Quantum Max Cut on a graph with 7 vertices and 9 edges

On 7 qubits, hᵢⱼ = (1 − SWAPᵢⱼ)/2 projects on a singlet. Bound the top eigenvalue λ of Σ hᵢⱼ over the 9 edges 1–2, 1–3, 2–3, 3–4, 3–6, 4–5, 4–7, 5–6, 6–7.

Bounds are rounded outwards (lower ones down, upper ones up). Percentages come from the printed bounds, and the share of λ that the matching achieves is rounded down.

Any state's score bounds λ from below. A maximum cut, {1,3,5,7} | {2,4,6}, misses 1–3, and scores 8/2 as a product state. Singlets on the matching 1–3, 4–7, 5–6 leave 1/4 on the other edges, and score 3 + 6/4 = 4.5.

From above, a star of d edges has Σh ≤ (d+1)/2, so the positive parts of 2⟨h⟩ − 1 form a fractional matching. Its dual, yᵢ + yⱼ ≥ 1 with y = 1/2 on every vertex, gives λ ≤ (9 + 3.5)/2 = 6.25.

Squares of Hermitian operators are nonnegative, and expand by h² = h and {hᵢⱼ, hᵢₖ} = (hᵢⱼ + hᵢₖ − hⱼₖ)/2. Images are under the 8 symmetries generated by (1 2), (5 7) and (4 6).
  (2 − (h₃₄ + h₄₅ + h₄₇))² = 4 − 2(h₃₄ + h₄₅ + h₄₇) − 0.5(h₃₅ + h₃₇ + h₅₇), weight 3, 2 images
  (3 − 2(h₁₂ + h₁₃ + h₂₃))² = 9 − 6(h₁₂ + h₁₃ + h₂₃), weight 1
The weighted sum is ≥ 0, with constant 2×3×4 + 9 = 33. Dropping non-edges, each coefficient of −h should reach 6:
  1–2: 6
  1–3, 2–3: 6
  3–4, 3–6: 3×2 = 6
  4–5, 4–7, 5–6, 6–7: 3×2 = 6
So λ ≤ 33/6 = 5.5.

An eigenstate of total spin 1/2 attains this, so λ = 5.5 exactly, and the stars are 14% off. At level k of a hierarchy, a semidefinite program finds the best sum of squares of degree-k polynomials in Paulis or swaps:
  Pauli level 1 (9 moments): λ ≤ 7.8751, 43% off
  swap level 1 (36 moments): λ ≤ 5.50001, <0.001% off

Total spin 7/2 scores 0. For each lower total spin S, the top eigenvalue, and its bound from swap level 1 with ⟨hS²⟩ = S(S+1)⟨h⟩ imposed:
  S = 5/2, irrep [6,1], dimension 7 − 1 = 6: x/2 ≈ 2.841, where x³ − 10x² + 27x − 14 = 0; bound 2.841
  S = 3/2, irrep [5,2], dimension 21 − 7 = 14: 4.551; bound 4.588
  S = 1/2, irrep [4,3], dimension 35 − 21 = 14: 5.5; bound 5.501
Only S = 1/2 has a bound reaching λ.

By the printed squares alone, the matching achieves 4.5/5.5 ≥ 81.8% of λ.